Four protons and seven neutrons in the 0f7/2 shell with a Gaussian force: bounds on the lowest T = 3/2 level

Four protons and seven neutrons occupy one j = 7/2 orbit, a finite basis of 16 states, as in the simplest model of ⁵¹Cr on a ⁴⁰Ca core. In MeV,
H = −2 n₀ − 0.94 n₁ − 0.41 n₂ − 0.53 n₃ − 0.21 n₄ − 0.59 n₅ − 0.11 n₆ − 1.25 n₇,
where n_J counts the pairs of angular momentum J = 0, …, 7 (isospin 1 for even J, 0 for odd). The pair energies come, scaled and rounded, from an attraction ∝ exp(−r²/μ²) in even partial waves, and a repulsion half as strong in odd ones, with μ = 0.5 in units of the oscillator length. Bound E, the lowest of the 45 levels with isospin T = 3/2 and any total spin I.

Bounds are rounded outwards (lower ones down, upper ones up), and the certificate's collected terms down. Gaps and percentages come from the printed numbers.

⟨H⟩ depends only on the mean n_J ≥ 0, so minimizing it under any conditions that every state obeys bounds E from below. There are 11·10/2 = 55 pairs, so E ≥ 55·(−2) = −110. Written as a sum over pairs, T² fixes Y = n₀ + n₂ + n₄ + n₆ at T(T + 1)/2 + 3·11·9/8 = 39. These sum rules give −98.00, at n₀ = 39 and n₇ = 16.

The square of the rank-k multipole operator (k = 1, …, 7) can't be negative. Recoupled into pairs, it is G_k = 11 + 2 Σ R_k(J) n_J ≥ 0, with R_k(J) = −8(−1)^J{7/2 7/2 J; 7/2 7/2 k} (a 6j symbol). The isovector one (k ≥ 1) is G′_k = 33 + 2 (Σ_(J even) − 3 Σ_(J odd)) R_k(J) n_J ≥ 0. The five holes form pairs too. In a channel of w = 2J + 1 (singlet) or 3(2J + 1) (triplet) states, reordering the operators counts h_J = n_J + w(1 − 2·11/16) ≥ 0 of them, so n₀ ≥ 9/8, n₁ ≥ 9/8, n₂ ≥ 45/8, n₃ ≥ 21/8, n₄ ≥ 81/8, n₅ ≥ 33/8, n₆ ≥ 117/8 and n₇ ≥ 45/8. The SO(5) quasi-spin Casimir gives n₀ = [(11 − v)(11 − v)/4 + t(t + 1) − 15/4]/8 at seniority v and reduced isospin t. State counting allows (v, t) = (1, 1/2), (3, 3/2), (3, 1/2) and (5, 3/2), with n₀ = 11/4, 2, 13/8 and 9/8, so n₀ ≤ 11/4.

Of these 23 inequalities the minimum violates 15. Each step imposes the violated one that raises the bound most. Only the closest runners-up are named, and bounds come from the unrounded minima.
1. Imposing n₀ ≤ 11/4 gives E ≥ −40.37, at n₀ = 11/4, n₂ = 145/4 and n₇ = 16. In its place, G₇ (which was −67) would give −53.16, G′₇ (which was −45) would give −55.37 and G₃ (which was −60) would give −60.51.
2. G₇ = 11 − (12870 n₀ − 10010 n₁ + 6006 n₂ − 2730 n₃ + 910 n₄ − 210 n₅ + 30 n₆ − 2 n₇)/6435 is −28.3 there. Imposing G₇ ≥ 0 gives E ≥ −34.54, at n₀ = 11/4, n₁ = 16, n₂ ≈ 31.90 and n₄ ≈ 4.35. In its place, n₆ ≥ 117/8 would give −35.98, G₁ (which was −28) would give −36.65 and G₆ (which was −7.6) would give −36.67.
3. Imposing n₅ ≥ 33/8 gives E ≥ −31.51, at n₀ = 11/4, n₁ = 95/8, n₂ ≈ 23.97, n₄ ≈ 12.28 and n₅ = 33/8. In its place, G₆ (which was −18) would give −32.48.
4. Imposing n₃ ≥ 21/8 gives E ≥ −29.68, at n₀ = 11/4, n₁ = 37/4, n₂ ≈ 20.22, n₃ = 21/8, n₄ ≈ 16.03 and n₅ = 33/8. In its place, G₆ (which was −15) would give −29.90.
5. G₁ = 11 − (126 n₀ + 118 n₁ + 102 n₂ + 78 n₃ + 46 n₄ + 6 n₅ − 42 n₆ − 98 n₇)/63 is −59.9 there. Imposing G₁ ≥ 0 gives E ≥ −28.28, at n₀ = 11/4, n₂ ≈ 3.72, n₃ = 21/8, n₄ ≈ 22.84, n₅ = 33/8, n₆ ≈ 9.69 and n₇ = 37/4. In its place, G₆ (which was −10) would give −28.59.
6. G′₁ = 33 − (126 n₀ − 354 n₁ + 102 n₂ − 234 n₃ + 46 n₄ − 18 n₅ − 42 n₆ + 294 n₇)/63 is −21.0 there. Imposing G′₁ ≥ 0 gives E ≥ −27.99, at n₀ = 11/4, n₁ ≈ 1.53, n₂ ≈ 7.83, n₃ = 21/8, n₄ ≈ 12.36, n₅ = 33/8, n₆ ≈ 16.06 and n₇ ≈ 7.72. In its place, G₅ (which was −10) would give −28.03.
Now all 23 hold. For a certificate, subtract the conditions with rounded multipliers, collect terms, and give all 55 pairs the lowest coefficient:
H ≥ H − 1.364 (11/4 − n₀) − 0.1935 G₇ − 0.6493 h₅ − 0.6305 h₃ − 0.03882 G₁ − 0.01383 G′₁ − 1.102 (Y − 39)
≥ 40.5485 − 1.2457 n₀ − 1.2461 n₁ − 1.2462 n₂ − 1.2459 n₃ − 1.2462 n₄ − 1.2459 n₅ − 1.2462 n₆ − 1.2460 n₇
≥ 40.5485 − 55·1.2462 ≥ −28.00. The unrounded certificate, which isn't printed, proves the stronger −27.99.
Leaving out one group at a time, the linear program falls to −28.95 without the hole pairs, to −28.71 without seniority, to −28.71 without the odd-rank G_k and to −28.03 without the G′_k, and can spare the even-rank G_k.

Trial states in this sector bound E from above. The one of seniority 1, with n_J ≈ 2.75, 1.33, 6.71, 3.11, 12.08, 4.89, 17.45, 6.67, gives E ≤ −26.82. The best T = 3/2 vector in 51 determinants (20 ms), with n_J ≈ 2.69, 1.46, 6.91, 3.01, 12.06, 4.65, 17.34, 6.88, gives E ≤ −26.95. The best vector's excess of 1.05 MeV over −28.00 comes from the certificate's terms (multiplier times value in the unrounded state), led by 0.6493·0.521 for h₅ (32%), 0.6305·0.390 for h₃ (23%), 0.1935·1.10 for G₇ (20%), 0.01383·7.81 for G′₁ (10%) and 1.364·0.0643 for (11/4 − n₀) (8%). The other 7% is rounding and smaller terms.

For O of the form a†a†a† (T1) or a†a†a (T2), the three-body terms of O†O + OO† ≥ 0 cancel, which leaves 37 matrix conditions on the n_J, of size ≤ 8. Step 6 violates seven, above all T2 at rank 9/2 and isospin 1/2. That one implies −79 n₀ + 165 n₁ − 36 n₂ + 128 n₃ − 13 n₄ + 57 n₅ + 18 n₆ − 70 n₇ ≥ 0, where step 6 has −88, and this cut alone gives −27.87. With all 37, a minimum (uncertified) has n_J ≈ 2.75, 1.90, 7.62, 2.63, 11.79, 4.13, 16.83, 7.35.
conditions | E ≥ | gap | time
sum rules | −98.00 | 2775% | <1 ms
linear program | −27.99 | 41% | 3 ms
+ T1 | −27.99 | 41% | 30 ms
+ T2 | −27.76 | 32% | 70 ms
Gaps to the upper bound are shares of the 2.56 MeV of binding below −24.39, the mean energy of all T = 3/2 states. So −27.76 ≤ E ≤ −26.95 MeV, with the lower bound from the T2 row, whose own certificate isn't printed.

With four protons, other numbers of neutrons and the least isospin that each allows, the two lower bounds and the upper one are:
neutrons | levels | linear program | + T1, T2 | E ≤
5 | 180 | −23.02 | −21.97 | −21.04
6 | 124 | −26.33 | −25.18 | −25.07
7 | 45 | −27.99 | −27.76 | −26.95
8 | 8 | −30.84 | −30.84 | −30.83
The second difference E(6) + E(8) − 2E(7) is therefore between −2.12 and −0.38 MeV. So E(7) lies above the mean of its neighbours.